The occupation of 5σu in dichlorine from energy bounds alone

Dichlorine, Cl₂, has a bond of 2.01 Å along z. Ĥ is the Coulomb Hamiltonian of 10 electrons (24 more are frozen) in 8 orbitals: 5σg² 2πu⁴ 2πg⁴ of Hartree–Fock (RHF) in cc-pVTZ, and the span of their 3 most occupied MP2 natural virtuals. Its rounded integrals define a finite-basis problem, not the continuum one. Energies are in mEh, with totals counted from E(RHF) = −918.998 Eh. The Fock levels are 5σg −593, 2πu −566, 2πg −445, 5σu 112 and 3πu 551. Percentages are uncertified weights of vectors in excitations i → a of the RHF determinant (only the largest are listed).

ψ is the lowest of 178 ¹Ag states (in D₂h), and A is the occupation of 5σu, the number of electrons in that orbital. Operators are projected on these states. Enclose ⟨A⟩ in ψ from the concavity of the lowest energy of Ĥ + λA, using a sharp floor under the second level and these trial states, found anew at each λ in fixed orbitals: configuration interaction truncated by excitation rank. Bounds are rounded outwards. Widths are taken from the printed bounds; other table entries, intermediate steps and diagnostics use unrounded values.

As exceptions, the worked example's bounds on ⟨A⟩, its δ, each λ* and ratios quoted in the text come from the printed numbers. The Ritz bound U is rounded up, and Temple's L down.

The RHF value is 0. A's spectrum lies between A₋ = 0 and A₊ = 2. With ψ as a trial state, the lowest ¹Ag level of Ĥ + λA obeys E₀(λ) ≤ E₀(0) + λ⟨A⟩. So ⟨A⟩ is enclosed by a Ritz bound U ≥ E₀(0) and Temple's L = E − σ²/(β − E) ≤ E₀(±λ), where E and σ are a trial state's mean energy and spread. β is the second level (at λ = 0, 84% 2πg² → 5σu²) rounded down, and is proved by an untimed Cholesky factorization after lifting the lowest state. λ is in mEh.

CISDT (68 functions) has U = −50.62. At λ = 500, L = −38.315 − 41.775²/(722 + 38.315) ≈ −40.62, so ⟨A⟩ ≥ (−40.62 + 50.62)/500 ≈ 0.02. At λ = −100, L = −55.943 − 59.307²/(168 + 55.943) ≈ −71.65, so ⟨A⟩ ≤ (−50.62 + 71.65)/100 ≈ 0.22.
λ | E | σ | β | L | ⟨A⟩
−500 | −620.31 | 135 | −618 | −8502.03 | ≤ 16.91
−200 | −65.48 | 72.4 | −32 | −221.85 | ≤ 0.86
−100 | −55.94 | 59.3 | 168 | −71.65 | ≤ 0.22
−50 | −53.01 | 56.3 | 268 | −62.89 | ≤ 0.25
−20 | −51.53 | 54.8 | 328 | −59.44 | ≤ 0.45
0 | −50.62 | 53.9 | 368 | −57.57 | –
100 | −46.89 | 50.2 | 567 | −51.00 | ≥ −0.01
200 | −44.04 | 47.4 | 711 | −47.02 | ≥ 0.01
500 | −38.31 | 41.8 | 722 | −40.62 | ≥ 0.02
1000 | −32.96 | 36.5 | 731 | −34.71 | ≥ 0.01
2000 | −27.70 | 31.4 | 738 | −28.99 | ≥ 0.01

Summed over excited states, the uncertified curvature −E₀″(0) is χ = 2×0.0515²/434 (80% 2πg² → 5σu²) + 2×0.187²/840 (54% 5σg² → 5σu²) + 2×0.0875²/874 (78% 2πu → 3πu) + 2×0.144²/1271 (50% 5σg 2πg → 5σu 3πu) + … ≈ 0.000163. If the uncertainty δ = U − L(0) = 6.95 and χ stayed constant, ±λ would give a width of 2δ/λ + χλ, which is least, 0.095, at λ* = √(13.90/0.000163) ≈ 290. At the two best λ, though, E − L is 2.3 and 16. Of the actual 0.20, rounding aside, about 77% comes from the errors of L, 16% from curvature and the rest from the error of U. Upper bounds E cannot replace L: doing so at λ = ±20 would claim [0.0421, 0.0451], and miss the true 0.0462.

For each trial space, trying round λ in a range set by λ*, the excitation gap and A's spread, and with the width in units of 0.0462, the distance from RHF's 0 to the uncertified true 0.0462:
trial | dimension | ms each | δ | λ* | best λ tried | lower | upper | width
RHF | 1 | <0.1 | 200 | 1600 | 2000, −100 | A₋ | A₊ | 43
CISD | 26 | 0.2 | 11 | 370 | 500, −100 | 0.01 | 0.30 | 6.3
CISDT | 68 | 0.5 | 7.0 | 290 | 500, −100 | 0.02 | 0.22 | 4.3
CISDTQ | 138 | 1 | 0.29 | 60 | ±50 | 0.038 | 0.060 | 0.48
CISDTQ5 | 166 | 2 | 0.023 | 17 | ±20 | 0.0436 | 0.0494 | 0.13

From CISDT to CISDTQ5, δ shrinks 300-fold and the width 34-fold. The largest changes of occupation from RHF are 5σg −0.044, 2πu −0.008, 2πg −0.024, 5σu +0.046 and 3πu +0.030 (uncertified).

Varying Cl–Cl, with new orbitals but λ kept near its best value above, CISDTQ5 gives:
Cl–Cl | RHF value | β − U | δ | λ | lower | upper
1.70 Å | 0 | 673 | 0.019 | ±20 | 0.0227 | 0.0258
2.01 Å | 0 | 420 | 0.023 | ±20 | 0.0436 | 0.0494
2.40 Å | 0 | 195 | 0.043 | ±10 | 0.118 | 0.136
2.70 Å | 0 | 101 | 0.089 | ±10 | 0.239 | 0.279

So ⟨A⟩ rises at each step from 1.70 Å to 2.70 Å.